A sum of squares for a compass model on a tree of eight sites

Each site has a spin ½ with Pauli matrices X, Y, Z, and a string is a product of these. Enclose the lowest eigenvalue E₀ of
  (a) H = Z₁Z₂ + X₂X₃ + Z₃Z₄ − 3Y₃Y₅ + 3X₄X₆ + X₅X₇ − 3Z₆Z₈
  (b) H = −2Z₁Z₂ − 3X₂X₃ − 3Y₃Y₄ − 2Z₃Z₅ − Z₄Z₆ − 2X₅X₇ − 2X₆X₈

Bounds are rounded outwards (lower ones down, upper ones up). Unless stated otherwise, percentages come from the rounded numbers as printed.

(a) Giving each term its own lowest eigenvalue, E₀ ≥ −13. The aim is to write the energy as a constant plus squares A†A, whose means cannot be negative. In A†A, two strings with real coefficients leave a cross term only if they commute, and a relative factor i reverses that. Take
  A₁ = 3 + 2X₄X₆ − 2Z₆Z₈
    A₁² = 17 + 12X₄X₆ − 12Z₆Z₈
  A₂ = 2 + 6X₂X₃ − 6iZ₁Y₂X₃ − iY₃Z₅X₇
    A₂†A₂ = 77 + 24X₂X₃ + 72Z₁Z₂ + 12X₂Z₃Z₅X₇
  A₃ = 4 + X₂X₃ + 4Z₃Z₄ − 2Y₃Y₅ − 2iY₃Z₅X₇
    A₃†A₃ = 41 + 8X₂X₃ + 32Z₃Z₄ − 16Y₃Y₅ + 4X₂Z₃Z₅X₇ − 16X₃Z₄Z₅X₇ − 8X₅X₇
  A₄ = 5Y₃ − 5Y₅ − iX₂Z₃ + iX₃Z₄ + 2iZ₅X₇
    A₄†A₄ = 56 − 50Y₃Y₅ + 10X₂X₃ + 10Z₃Z₄ + 20X₅X₇ − 4X₂Z₃Z₅X₇ + 4X₃Z₄Z₅X₇
Let W = 18A₁² + A₂†A₂ + A₃†A₃ + 4A₄†A₄, and compare it with the energy term by term:
operator | coefficient in W | in 72H
Z₁Z₂ | 72 | 72
X₂X₃ | 24 + 8 + 4·10 = 72 | 72
Z₃Z₄ | 32 + 4·10 = 72 | 72
Y₃Y₅ | −16 + 4·(−50) = −216 | −216
X₄X₆ | 18·12 = 216 | 216
X₅X₇ | −8 + 4·20 = 72 | 72
Z₆Z₈ | 18·(−12) = −216 | −216
X₂Z₃Z₅X₇ | 12 + 4 + 4·(−4) = 0 | 0
X₃Z₄Z₅X₇ | −16 + 4·4 = 0 | 0
1 | 18·17 + 77 + 41 + 4·56 = 648 | 0
So 72H = W − 648. As ⟨W⟩ ≥ 0, E₀ ≥ −9.

For an upper bound, take these blocks side by side (unnormalized, with Z = 1 on ↑):
  |↓⟩ on site 1, with ⟨Z₁⟩ = −1
  5|↑↑↑⟩ − 5|↑↑↓⟩ − 3|↑↓↑⟩ − 3|↑↓↓⟩ − |↓↓↑⟩ + |↓↓↓⟩ on sites 2, 3 and 5, with ⟨Z₂⟩ = 33/35, ⟨Z₃⟩ = 3/7, ⟨X₅⟩ = −17/35, ⟨X₂X₃⟩ = −2/7, ⟨Y₃Y₅⟩ = 6/7
  |↑↑↓⟩ − 2|↑↓↑⟩ + 5|↓↑↑⟩ − 2|↓↓↓⟩ on sites 4, 6 and 8, with ⟨Z₄⟩ = ⟨X₄X₆⟩ = −12/17, ⟨Z₆Z₈⟩ = 12/17
  |↑⟩ + |↓⟩ on site 7, with ⟨X₇⟩ = 1
A term's mean is the product of its parts' means in the blocks. This gives ⟨H⟩ = (−1)·(33/35) − 2/7 + (3/7)·(−12/17) − 3·(6/7) + 3·(−12/17) − 17/35 − 3·(12/17) = −150/17 ≤ −8.8235.

Hence −9 ≤ E₀ ≤ −8.8235, a gap of 2.0% of the trial energy's depth below the spectrum's mean (at 0). Numerically (uncertified) E₀ ≈ −8.8709, so the lower bound has 73% of the slack. Of the unrounded lower bound's slack in the ground state, in shares rounded to add up, the squares in turn hold 22%, 3%, 70%, 5%.

(b) Term by term, E₀ ≥ −15. Take
  A₁ = 1 − 2X₂X₃ − 2iZ₁Y₂X₃
    A₁†A₁ = 9 − 4X₂X₃ − 8Z₁Z₂
  A₂ = 1 − 2Z₄Z₆ + 2iZ₄Y₆X₈
    A₂†A₂ = 9 − 4Z₄Z₆ − 8X₆X₈
  A₃ = 4Y₃ − 3Y₄ + 2iX₂Z₃ − iX₃Z₅
    A₃†A₃ = 30 − 24Y₃Y₄ − 16X₂X₃ − 8Z₃Z₅
  A₄ = Z₃ − 2Z₅ + 2iY₅X₇
    A₄†A₄ = 9 − 4Z₃Z₅ − 8X₅X₇
Let W = 2A₁†A₁ + 2A₂†A₂ + A₃†A₃ + 2A₄†A₄:
operator | in W | in 8H
Z₁Z₂ | 2·(−8) = −16 | −16
X₂X₃ | 2·(−4) − 16 = −24 | −24
Y₃Y₄ | −24 | −24
Z₃Z₅ | −8 + 2·(−4) = −16 | −16
Z₄Z₆ | 2·(−4) = −8 | −8
X₅X₇ | 2·(−8) = −16 | −16
X₆X₈ | 2·(−8) = −16 | −16
1 | 2·9 + 2·9 + 30 + 2·9 = 84 | 0
So 8H = W − 84. Thus E₀ ≥ −21/2 = −10.5.

For an upper bound, start from the uniform mixture with Z₁Z₂ = Y₃Y₄ = X₅X₇ = X₆X₈ = 1. With c = cos θ and s = sin θ, U = exp(iθG/2) has U†PU = cP + i·sPG if P anticommutes with G. Apply U in turn for
  G = X₂Z₃Y₄, c₁ = 15/17, s₁ = 8/17
  G = X₃Y₄Z₅, c₂ = 12/13, s₂ = −5/13
  G = Z₄Y₆X₈, c₃ = 40/41, s₃ = 9/41
Only products of the fixed strings have nonzero means in the starting state, so ⟨Z₁Z₂⟩ = c₁ = 15/17, ⟨X₂X₃⟩ = s₁ = 8/17, ⟨Y₃Y₄⟩ = c₁c₂c₃ = 7200/9061, ⟨Z₃Z₅⟩ = −c₁s₂ = 75/221, ⟨Z₄Z₆⟩ = s₃ = 9/41, ⟨X₅X₇⟩ = c₂ = 12/13, ⟨X₆X₈⟩ = c₃ = 40/41. This gives ⟨H⟩ = −2·(15/17) − 3·(8/17) − 3·(7200/9061) − 2·(75/221) − 9/41 − 2·(12/13) − 2·(40/41) ≤ −10.2559.

Hence −10.5 ≤ E₀ ≤ −10.2559, a gap of 2.4% of the trial energy's depth below the spectrum's mean (at 0). Numerically E₀ ≈ −10.2906, so the lower bound has 86% of the slack. The squares hold 15%, 34%, 31%, 20%.